Which solvable potential comes closest to a sum of two powers?

In the continuum in three dimensions, H = −∇² + V(r) (ħ = 1, mass ½), with V(r) = r² + 0.2r^(3/2). With n radial nodes, bound the levels (n = 0, ℓ = 0), (n = 1, ℓ = 0), (n = 1, ℓ = 1) and (n = 2, ℓ = 0) by pointwise comparison with solvable potentials. Errors, in brackets, are relative to the kinetic energy.

Bounds are rounded outwards (lower ones down, upper ones up). Errors and the gap come from the printed numbers.

Let U be V plus the centrifugal term. If U − W ≥ c everywhere, min–max puts each level above c plus W's level, and U − W ≤ c puts it below. Each c is proved in interval arithmetic, for rounded parameters. Only some of the forms tried are listed. On each side the last is the best, leaving aside any that barely improves on a simpler one. Errors are measured from the middle of the node count's interval.

For n = 0, ℓ = 0, U = r² + 0.2r^(3/2), and a validated node count gives 3.2498 < E < 3.2499, with a kinetic energy near 1.59.
- The oscillator form, W = s(s − 1)/r² + b²r², has the level b(4n + 2s + 1). With s = 1 and b = 1: W = r² and U − W ≥ 0, tightest at r = 0. Adding 1·3 ≈ 3.000 gives E ≥ 3.00 (16%).
- Pseudoharmonic, with s = 0.96 and b = 1: W = −0.0384/r² + r² and U − W ≥ 0.195, tightest at r ≈ 0.68. Adding 1·2.92 ≈ 2.920 gives E ≥ 3.11 (8.8%).
- The Pöschl–Teller form, W = α²s(s − 1)/sinh²(αr) − α²b(b + 1) sech²(αr), has the level −α²(b − s − 2n)² if b > s + 2n. With α = 0.11, s = 0.99 and b = 88.5: W = −0.00011979/sinh²(0.11r) − 95.841075 sech²(0.11r) and U − W ≥ 95.8998, tightest at r ≈ 1.4. Adding −(0.11·87.51)² ≈ −92.661801 gives E ≥ 3.237 (0.81%).
- Oscillator, with s = 1 and b = 1.07: W = 1.1449r² and U − W ≤ 0.0555, tightest at r ≈ 1.1. Adding 1.07·3 ≈ 3.2100 gives E ≤ 3.266 (1.0%).
- From above, the search found no gain from moving s away from 1 in the oscillator form.
The gap is 1.8%. This is how far the two best curves lie from U:
r | 0.29 | 0.61 | 1.1 | 1.6 | 2.2
probability inside r | 2% | 15% | 54% | 86% | 98%
Pöschl–Teller, below | 0.0768 | 0.0050 | 0.0005 | 0.0013 | 0.0352
oscillator, above | 0.0365 | 0.0141 | 0.0001 | 0.0217 | 0.1042

For n = 1, ℓ = 0, U = r² + 0.2r^(3/2), and a validated node count gives 7.4705 < E < 7.4706, with a kinetic energy near 3.68.
- Oscillator, with s = 1 and b = 1: W = r² and U − W ≥ 0, tightest at r = 0. Adding 1·7 ≈ 7.000 gives E ≥ 7.00 (13%).
- Pseudoharmonic, with s = 0.96 and b = 1: W = −0.0384/r² + r² and U − W ≥ 0.195, tightest at r ≈ 0.68. Adding 1·6.92 ≈ 6.920 gives E ≥ 7.11 (9.8%).
- Pöschl–Teller, with α = 0.079, s = 0.99 and b = 171: W = −0.0000617859/sinh²(0.079r) − 183.560292 sech²(0.079r) and U − W ≥ 183.62, tightest at r ≈ 2.2. Adding −(0.079·168.01)² ≈ −176.1670 gives E ≥ 7.453 (0.48%).
- Oscillator, with s = 1 and b = 1.05: W = 1.1025r² and U − W ≤ 0.1568, tightest at r ≈ 2.1. Adding 1.05·7 ≈ 7.3500 gives E ≤ 7.507 (0.99%).

For n = 1, ℓ = 1, U = r² + 0.2r^(3/2) + 2/r², and a validated node count gives 9.57460 < E < 9.57461, with a kinetic energy near 4.72.
- Pseudoharmonic, with s = 1.91 and b = 1: W = 1.7381/r² + r² and U − W ≥ 0.444, tightest at r ≈ 1.2. Adding 1·8.82 ≈ 8.820 gives E ≥ 9.26 (6.7%).
- Pöschl–Teller, with α = 0.061, s = 1.99 and b = 285: W = 0.0073307421/sinh²(0.061r) − 303.29871 sech²(0.061r) and U − W ≥ 303.40083, tightest at r ≈ 2.5. Adding −(0.061·281.01)² ≈ −293.83479 gives E ≥ 9.5660 (0.18%).
- Oscillator, with s = 2 and b = 1.05: W = 2/r² + 1.1025r² and U − W ≤ 0.1568, tightest at r ≈ 2.1. Adding 1.05·9 ≈ 9.4500 gives E ≤ 9.607 (0.69%).

For n = 2, ℓ = 0, U = r² + 0.2r^(3/2), and a validated node count gives 11.6613 < E < 11.6614, with a kinetic energy near 5.75.
- Oscillator, with s = 1 and b = 1: W = r² and U − W ≥ 0, tightest at r = 0. Adding 1·11 ≈ 11.000 gives E ≥ 11.00 (12%).
- Pseudoharmonic, with s = 0.96 and b = 1: W = −0.0384/r² + r² and U − W ≥ 0.195, tightest at r ≈ 0.68. Adding 1·10.92 ≈ 10.920 gives E ≥ 11.11 (9.6%).
- Pöschl–Teller, with α = 0.065, s = 0.99 and b = 252: W = −0.0000418275/sinh²(0.065r) − 269.3691 sech²(0.065r) and U − W ≥ 269.4182, tightest at r ≈ 2.8. Adding −(0.065·247.01)² ≈ −257.7839 gives E ≥ 11.634 (0.48%).
- Oscillator, with s = 1 and b = 1.05: W = 1.1025r² and U − W ≤ 0.1568, tightest at r ≈ 2.1. Adding 1.05·11 ≈ 11.5500 gives E ≤ 11.707 (0.79%).

By these comparisons, the step from (n = 1, ℓ = 1) up to (n = 2, ℓ = 0) is between 2.02 and 2.15, which proves their order.